Delsarte–Yudin bounds for 29 axes on ℝP³ with the flat-topped repulsion exp(−(r/0.7)⁴)

N = 29 undirected axes in ℝ⁴ act as classical particles. Two at an angle θ have the distance r = sin θ. (As unit quaternions they are orientations of a rigid body, and θ is half the rotation angle.) The energy E sums exp(−(r/0.7)⁴) over all 406 pairs, and E₀ is its minimum. Particles may coincide.

Bounds are rounded outwards (lower ones down, upper ones up). Gaps and the slack on the trial come from the printed bounds.

Write exp(−(r/0.7)⁴) as f(t), with t = cos²θ. The zonal polynomials of ℝP³ are P₁ = (4t − 1)/3, P₂ = (16t² − 12t + 1)/5, P₃ = (64t³ − 80t² + 24t − 1)/7, P₄ = (256t⁴ − 448t³ + 240t² − 40t + 1)/9, P₅ = (1024t⁵ − 2304t⁴ + 1792t³ − 560t² + 60t − 1)/11, … By the addition theorem, each structure factor S_k = 1 + (2/29) Σ_pairs P_k(t) is a sum of squares. For h = Σ c_k P_k,
E = 420.5 c₀ − 14.5 h(1) + Σ_pairs (f − h) + 14.5 Σ_(k≥1) c_k S_k,
so E₀ ≥ 420.5 c₀ − 14.5 h(1) if h ≤ f and c₁, c₂, … ≥ 0. Numerically f = 0.180 + 0.716 P₁ + 0.340 P₂ − 0.124 P₃ − 0.117 P₄ − 0.00913 P₅ + 0.0127 P₆ + … The negative P₃ term rules out h = f.

Linear programs find h, and interval arithmetic proves h ≤ f. The dual optimum (uncertified) gives a particle w partners at each contact point t, and its first negative S_k shows the least degree worth trying next.
degree | t (w) with w ≥ 0.01 | f(t) | lower bound | next S_k ≤ −0.002 (k ≤ 20) | seconds
1 | 0.223 (28) | 0.081 | 32.8 | S₂ = −3.9 | 0.05
2 | 0 (1), 0.174 (25.2), 1 (1.9) | 0.016, 0.058, 1 | 48.528 | – | 0.03

The best of 300 descents puts the particles on 11 sites, to within r = 0.02: 7 sites holding 3 and 4 sites holding 2. Between sites t runs from 0.02 to 0.37. Its S_k start 0.015, 0.076, 5.8, 1.2, 2.6, 3.6. Its verified energy gives 48.528 ≤ E₀ ≤ 49.517. Random positions average 73.03, so the correlation energy (the amount that the upper bound saves) is 23.51. Relative to the correlation energy, the gap is 71% at degree 1 and 4.2% at 2.

A short certificate is exactly
h = 0.1498 + 0.571 P₁ + 0.279 P₂,
with h ≤ f proved on 10 subintervals. It has h(1) = 0.9998 against f(1) = 1, so E₀ ≥ 48.49. Its slack on the trial is 1.03. From unrounded values, the S_k supply 42.0% of that, including S₁ (12.1%) and S₂ (29.9%). The table shares out the rest, assigning the trial's pairs to the nearest local minimum of f − h.
t | P₁, P₂ | f | h | pairs | share of slack
0 | −0.333, 0.2 | 0.0155 | 0.0153 | 57 | 5.6%
0.176 | −0.099, −0.123 | 0.0591 | 0.0591 | 324 | 51.9%
1 | 1, 1 | 1.0000 | 0.9998 | 25 | 0.5%

The same h gives E₀ ≥ 0.0749N² − 0.4999N for every N.
N | lower | trial's sites × occupancy | upper
27 | 41.104 | 5×3 + 6×2 | 42.072
28 | 44.72 | 6×3 + 5×2 | 45.75
29 | 48.49 | 7×3 + 4×2 | 49.517
30 | 52.413 | 10×3 | 53.296
31 | 56.482 | 10×3 + 1×1 | 57.262

Must particles come close? If all pairs have r ≥ r₀, h ≤ f is only needed there, and degree 20 gives E ≥ 48.654 for r₀ = 0.05, E ≥ 49.026 for r₀ = 0.1 and E ≥ 50.452 for r₀ = 0.2. The last exceeds the upper bound, so every ground state has a pair with r < 0.2.